Extended Bose–Hubbard model on the square lattice at fixed chemical potential: moment bootstrap

Each site of the infinite square lattice holds any number of bosons, n = b†b. A site has 4 neighbours.
H = −Σ_⟨ij⟩ (b_i†b_j + h.c.) + 4 Σ_⟨ij⟩ n_i n_j + 8 Σ n_i(n_i − 1) − 34 Σ n_i.
Bound e, the lowest energy per site over all particle numbers.

Bounds and proved ranges are rounded outwards (lower ends down, upper ends up). Gaps come from the rounded bounds.

For a first lower bound, dropping (b_i − b_j)†(b_i − b_j) ≥ 0 and n_i n_j ≥ 0 from every bond leaves 8n(n − 1) − 38n on each site. For n = 0, 1, 2, … this convex function starts 0, −38, −60, −66, −56, −30, so e ≥ −66.

Trial states give the upper bounds −28.34 from a mean-field product with ⟨n⟩ = 1.36 and |⟨b⟩| = 0.92; −28.68 from a product of clusters of 4 sites.

The bootstrap works with the moments of a large periodic lattice's ground state, which stays a ground state when averaged over the space group, complex conjugation and the global phase. Let 1 be a neighbour of site 0, and average over the choices. Then
e = −34⟨n⟩ + 8⟨b†²b²⟩ − 4⟨b₀†b₁⟩ + 8⟨n₀n₁⟩.
Minimizing this under constraints that the ground state obeys gives a lower bound. For any operators O, the matrix ⟨O†O′⟩ is positive (positivity), and ⟨[H, O]⟩ = 0 (stationarity). As no O can lower the energy, the matrix G(O, O′) = ½⟨O†[H, O′] + O′†[H, O]⟩ is positive too (stability). For example,
G(b, b) = 34⟨n⟩ − 16⟨b†²b²⟩ + 4⟨b₀†b₁⟩ − 16⟨n₀n₁⟩
G(b†, b†) = −34 + 14⟨n⟩ + 16⟨b†²b²⟩ − 4⟨b₀†b₁⟩ + 16⟨n₀n₁⟩
G(n, n) = 4⟨b₀†b₁⟩
G(b², b²) = 52⟨b†²b²⟩ − 32⟨b†³b³⟩ + 8⟨b₀†²b₀b₁⟩ − 32⟨b₀†²b₁†b₀²b₁⟩
G(b†b², b†b²) = 18⟨b†²b²⟩ − 14⟨b†³b³⟩ − 16⟨b†⁴b⁴⟩ + 8⟨b₀†²b₀b₁⟩ − 16⟨b₀†²b₁†b₀²b₁⟩ + 4⟨b₀†³b₀²b₁⟩ − 16⟨b₀†³b₁†b₀³b₁⟩
G(b†², b†²) = −104 + 48⟨n⟩ + 140⟨b†²b²⟩ + 32⟨b†³b³⟩ − 16⟨b₀†b₁⟩ + 128⟨n₀n₁⟩ − 8⟨b₀†²b₀b₁⟩ + 32⟨b₀†²b₁†b₀²b₁⟩
G(b, b†b²) = 18⟨b†²b²⟩ − 16⟨b†³b³⟩ + 4⟨b₀†²b₀b₁⟩ − 16⟨b₀†²b₁†b₀²b₁⟩

The first rung is positivity for the operators 1, b₀², b₀³, and b, b† and n on site 0 and its 4 neighbours. Later rungs add stationarity and stability, which grow with the moments in use, and these groups of operators with their adjoints (not counting any that the first rung has):
hops (8 operators): b_i†b_j, n_j on bonds at site 0
far (40 operators): b within three steps
two-step (28 operators): b_i†b_k for two-step paths that contain site 0
cubics (42 operators): b_i, n_i b_i, n_i b_j, b_i†b_j² on the hops' bonds
pairs (17 operators): b_i², b_i b_j there
quartics (25 operators): b_i†²b_i², b_i†²b_i b_j, n_i n_j there
integers: ⟨O†(n₀ − m)(n₀ − m − 1)O′⟩ is positive, for m = 0…3 and O of degree 2 or less
Each dual certificate is checked in interval arithmetic. Its residual is controlled by a priori bounds ⟨b†ᵏbᵏ⟩ ≤ 3.4, 8.1, 16, 23, … for k = 1, 2, …, which follow from G(bᵏ, bᵏ) ≥ 0.

Each row keeps the earlier constraints. Where there was a choice, the first column shows the gap that each candidate would leave, and the best was taken. Gaps to −28.68 are relative to the size of the best trial state's hopping energy, which is 3.62.
gap if added | added | moments | largest matrix | e ≥ | gap | seconds (other candidates excluded)
– | first rung | 9 | 6 | −33.07 | 121% | 0.02
– | stationarity and stability | 21 | 6 | −33.07 | 121% | 0.02
hops 43%, far 121%, two-step 121%, cubics 95%, pairs 121%, quartics 121%, integers 121% | hops | 66 | 14 | −30.23 | 43% | 0.05
far 43%, two-step 38%, cubics 36%, pairs 35%, quartics 35%, integers 43% | quartics | 154 | 39 | −29.93 | 35% | 0.1
far 35%, two-step 32%, cubics 31%, pairs 33%, integers 35% | cubics | 425 | 39 | −29.82 | 31% | 0.7
far 29%, two-step 29%, pairs 31%, integers 31% | far | 866 | 46 | −29.72 | 29% | 3
two-step 27%, pairs 28%, integers 28% | two-step | 868 | 67 | −29.66 | 27% | 3
pairs 27%, integers 27% | integers | 878 | 67 | −29.66 | 27% | 3
– | pairs | 878 | 67 | −29.65 | 27% | 4
The last rung has 59 stationarity equations. Its gap is 34% without stability, 33% without hops, 31% without quartics, 31% without cubics, 29% without far, 28% without two-step and still 27% without any one of stationarity, integers or pairs.

Some optimal moments of the first and last rungs follow. They are uncertified, and quantities at an optimum use their unrounded values. Extremizing a moment on the last rung, with the energy held below the best trial state's, proves a range for it. A dash marks a first-rung moment that isn't in e.
moment | first rung | last rung | proved range
⟨n⟩ | 1.44 | 1.38 | 1.19 to 1.55
⟨b†²b²⟩ | 265.37 | 1.00 | 0.49 to 2.37
⟨b₀†b₁⟩ | 1.44 | 0.94 | 0.35 to 1.18
⟨n₀n₁⟩ | −262.68 | 1.65 | 0.39 to 2.20
⟨b†³b³⟩ | – | 0.25 | −0.01 to 2.17
At the last optimum, G(b, b†b²)² ≤ G(b, b) G(b†b², b†b²) reads 3.10² ≤ 8.47 × 4.34. The density is strictly between 1 and 2, which excludes a Mott insulator of integer filling. In all, −29.65 ≤ e ≤ −28.68.

With stationarity, stability, hops, quartics and cubics added, at other chemical potentials:
coefficient of Σ n | e ≥ | trial state's e | ⟨n⟩
−26 | −19.74 | −18.79 | 0.92 to 1.32
−30 | −24.53 | −23.47 | 1.04 to 1.45
−38 | −35.62 | −34.41 | 1.29 to 1.70
−42 | −41.92 | −40.68 | 1.42 to 1.82